Lowest energy at 3 flux quanta per cell in a hexagonal lattice with plane group p6mm

A spinless charge in the infinite plane has H = (−i∇ − A)² + V, with

V = 0.1 C₁ + 0.1 C₂ − 0.1 C₃
C₁ = cos x + cos y + cos(x − y)
C₂ = cos 2x + cos 2y + cos(2x − 2y)
C₃ = cos 3x + cos 3y + cos(3x − 3y)

The coordinates are the phases bᵢ·r of the cell's reciprocal basis, so ∇² = ∂x² + ∂x∂y + ∂y², with energies in units of ħ²b₁²/2m. Reciprocal vectors G = (h, j) have integer entries, and |G|² = h² + hj + j². Lengths are in units of 1/b₁. The field B = curl A is uniform, and B times the cell's area is 2π × 3. Bound the bottom E₀ of the spectrum.

Bounds are rounded outwards (lower ones down, upper ones up) unless marked ≈, and the factors exp(−X/2) and √(1 − exp(−X)) below are rounded up. Percentages come from the printed numbers.

The cell's area is 4π²/√0.75, so B ≈ 0.413497, and without V the Landau levels are (2n + 1)B. Term by term V ≥ −(0.1×3 + 0.1×3 + 0.1×3) = −0.9, and subdividing the cell proves V ≥ v = −0.601. Hence E₀ ≥ B + v ≥ −0.1876. By the diamagnetic inequality, E₀ is also at least its value with no field, which plane waves put above −0.0186. To mix the two, let K = (−i∇ − A)² ≥ B and write H = 0.8K + (0.2K + V). The bracket is at least the bottom of −0.2∇² + V, which plane waves put above −0.0756. So E₀ ≥ 0.8B − 0.0756 ≥ 0.2551, better than either.

Let P project on the lowest Landau level. It turns a wave exp(iG·r) into exp(−X/2) times a unitary, with X = |G|²/2B. These are the waves of V and V²:

wave | G² | sum of coefficients' sizes ≤ | X | exp(−X/2) ≤
C₁ | 1 | 3 | 1.21 | 0.547
C₂ | 4 | 3 | 4.837 | 0.090
C₃ | 9 | 3 | 10.9 | 0.005
C₄ = cos(2x − y) + cos(x − 2y) + cos(x + y) | 3 | 3 | 3.628 | 0.164
C₅ = cos(3x − 2y) + cos(3x − y) + cos(2x − 3y) + cos(2x + y) + cos(x − 3y) + cos(x + 2y) | 7 | 6 | 8.46 | 0.015
C₆ = cos(4x − 2y) + cos(2x − 4y) + cos(2x + 2y) | 12 | 3 | 14.5 | 0.001
C₇ = cos(4x − 3y) + cos(4x − y) + cos(3x − 4y) + cos(3x + y) + cos(x − 4y) + cos(x + 3y) | 13 | 6 | 15.7 | 0.001
C₈ = cos 4x + cos 4y + cos(4x − 4y) | 16 | 3 | 19.3 | 0.001
C₉ = cos(5x − 3y) + cos(5x − 2y) + cos(3x − 5y) + cos(3x + 2y) + cos(2x − 5y) + cos(2x + 3y) | 19 | 6 | 23.0 | 0.001
C₁₀ = cos 5x + cos 5y + cos(5x − 5y) | 25 | 3 | 30.2 | 0.001
C₁₁ = cos(6x − 3y) + cos(3x − 6y) + cos(3x + 3y) | 27 | 3 | 32.6 | 0.001
C₁₂ = cos 6x + cos 6y + cos(6x − 6y) | 36 | 3 | 43.5 | 0.001

So ‖PVP‖ ≤ 0.3×0.547 + 0.3×0.09 + 0.3×0.005 = 0.1926. Each wave leaks out of the level with amplitude √(1 − exp(−X)), so the squared coupling to higher levels is at most (0.3×0.838 + 0.3×0.997 + 0.3×1)² ≤ 0.7234. It's also at most ‖PV²P‖, and
V² = 0.045 + 0.01 C₁ + 0.005 C₂ + 0.02 C₃ + 0.03 C₄ − 0.01 C₅ + 0.01 C₆ − 0.01 C₇ − 0.005 C₈ − 0.01 C₉ − 0.01 C₁₀ + 0.01 C₁₁ + 0.005 C₁₂
makes that at most 0.045 + 0.03×0.547 + 0.015×0.09 + 0.06×0.005 + 0.09×0.164 + 0.06×0.015 + 0.03×0.001 + 0.06×0.001 + 0.015×0.001 + 0.06×0.001 + 0.03×0.001 + 0.03×0.001 + 0.015×0.001 ≤ 0.0790. The two blocks of H are at least B − 0.1926 ≥ 0.22089 and 3B + v ≥ 0.63949. The 2×2 matrix with that diagonal and squared coupling 0.079 gives E₀ ≥ 0.0797, which is no improvement. From above, the level's Gaussian state damps each wave by exp(−X). Centred at (2/3, 4/3)π, where C₁ ≈ −1.50, C₂ ≈ −1.50 and C₃ ≈ 3.00, it gives E₀ ≤ 0.3676.

The unitaries for (1, 0) and (0, 1) commute up to exp(±2πi × 1/3), so they reduce to 3×3 clock and shift matrices, times phases exp(iθ₁) and exp(iθ₂). Now let P keep N levels. At each θ, Ritz's method gives an upper bound. Any E < (2N + 1)B + v is a lower one if no eigenvalue falls below it on subtracting [PV²P − (PVP)²]/[(2N + 1)B + v − E] (Schur). The best state's energy is stationary in θ, so a grid of half-spacing δ misses it by at most ½Σ|V(G)|(|h| + |j|)²δ² ≈ 4.20δ², an allowance that the lower bounds include.

N | (2N + 1)B + v | E₀ ≥ | E₀ ≤ | width/(B − E₀) | allowance for θ | time
1 | 0.64 | 0.2423 | 0.3463 | 136% | 0.0016 | 2.2 s
2 | 1.47 | 0.3096 | 0.3463 | 48% | 0.0016 | 2.4 s
4 | 3.12 | 0.3292 | 0.3418 | 16% | 0.0016 | 3.1 s
8 | 6.43 | 0.3342 | 0.3383 | 5.4% | 0.0016 | 3.7 s
20 | 16.35 | 0.3352 | 0.3369 | 2.2% | 0.0016 | 11 s

So 0.3352 ≤ E₀ ≤ 0.3369, and the lattice lowers the energy by between 0.0765 and 0.0783. The table's percentages take B − E₀ as 0.0765. The lowest level's upper bound alone finds 88% of the proved 0.0765. At other fields:

flux quanta | B | E₀ | B − E₀
0 | 0 | [−0.0186, −0.0185] | [0.0185, 0.0186]
2 | 0.27566 | [0.2018, 0.2057] | [0.0699, 0.0739]
3 | 0.413497 | [0.3352, 0.3369] | [0.0765, 0.0783]
6 | 0.82699 | [0.6998, 0.7000] | [0.1269, 0.1272]